Temple and Schur bounds for Mn₄Cu as a four-armed star

Site 1 is Cu²⁺ (s = 1/2); sites 2, 3, 4, 5 are Mn²⁺ (s = 5/2). H = Σ J Sᵢ·Sⱼ over 4 bonds (model values, cm⁻¹):
J = 11 on 1–5
J = 10 on 1–3, 1–4
J = 9 on 1–2
Bound E(S), the lowest energy of total spin S, and find the ground state's spin.

Bounds are rounded outwards (lower ones down, upper ones up), and the terms of Schur's sum are rounded up. Errors and differences come from the printed numbers.

With S(…) summing spins, H is H₀ = 10 S₁·S(2,3,4,5) plus V = −S₁·S₂ + S₁·S₅. If S(2,5), S(2,4,5) and S(2,3,4,5) have spins a, b and c, H₀ has Kambe's levels ε = −5 c(c+1) + 5 S(S+1) − 3.75. Piece by piece,
  −S₁·S₂ ≥ −(1/2)×(5/2) = −1.25
  S₁·S₅ ≥ −(1/2)×(5/2 + 1) = −1.75
So V ≥ −1.25 − 1.75 = −3.

By Weyl, a sector's nth level is at least its nth ε − 3; ρ is this bound for n = 2. Its first Kambe state has ⟨H⟩ = η ≥ E, where each bond of V adds J × projection factors × the dot product of the groups it joins. V's squared elements w to other states follow from 6j symbols, and only nonzero ones are listed. Temple gives E ≥ η − Σw/(ρ − η) if η < ρ. The Schur complement gives E ≥ L if L < ρ and Σ w/(ε − 3 − L) ≤ η − L.

S = 19/2, 4 multiplets: (a, b, c) = (5, 15/2, 10) at ε = −55, (4, 13/2, 9) at 45, (5, 13/2, 9) at 45, (5, 15/2, 9) at 45.
  η = −55 − 1×(1/4)×(−11/2) + 1×(1/4)×(−11/2) = −55, and ρ = 42.
  To (4, 13/2, 9) at 45: w = (−1 − 1)²×21/32 = 2.625
  Temple: E ≥ −55 − 2.625/97 ≥ −55.02707.
  Schur: L = −55.02706 works, as 2.625/97.02706 ≤ 0.027055 ≤ 0.02706.

S = 17/2, 9 multiplets: (a, b, c) = (4, 13/2, 9) at ε = −50, (5, 13/2, 9) at −50, (5, 15/2, 9) at −50, (3, 11/2, 8) at 40, …
  η = −50 − 1×(2/9)×(−5) + 1×(2/9)×(−5) = −50. The lowest ε is degenerate, so Weyl's E ≥ −53 stands.

Diagonalization certifies −55.02625 ≤ E(19/2) ≤ −55.02624. Errors from that upper end, relative to η − E ≈ −55 + 55.02624 = 0.02624, with Schur and Ritz keeping the lowest Kambe states exactly:
  Weyl: ≥ −58 (11333%)
  Temple: ≥ −55.02707 (3.2%)
  1 state: ≥ −55.02706 (3.1%), ≤ −55 (100%)

For other spins Weyl gives E(15/2) ≥ −48 from (3, 11/2, 8), E(13/2) ≥ −43 from (2, 9/2, 7), E(11/2) ≥ −38 from (1, 7/2, 6), and no less for the rest. So S = 19/2 is lowest, by between −53 + 55.02624 = 2.02624 and −50 + 55.02625 = 5.02625 cm⁻¹.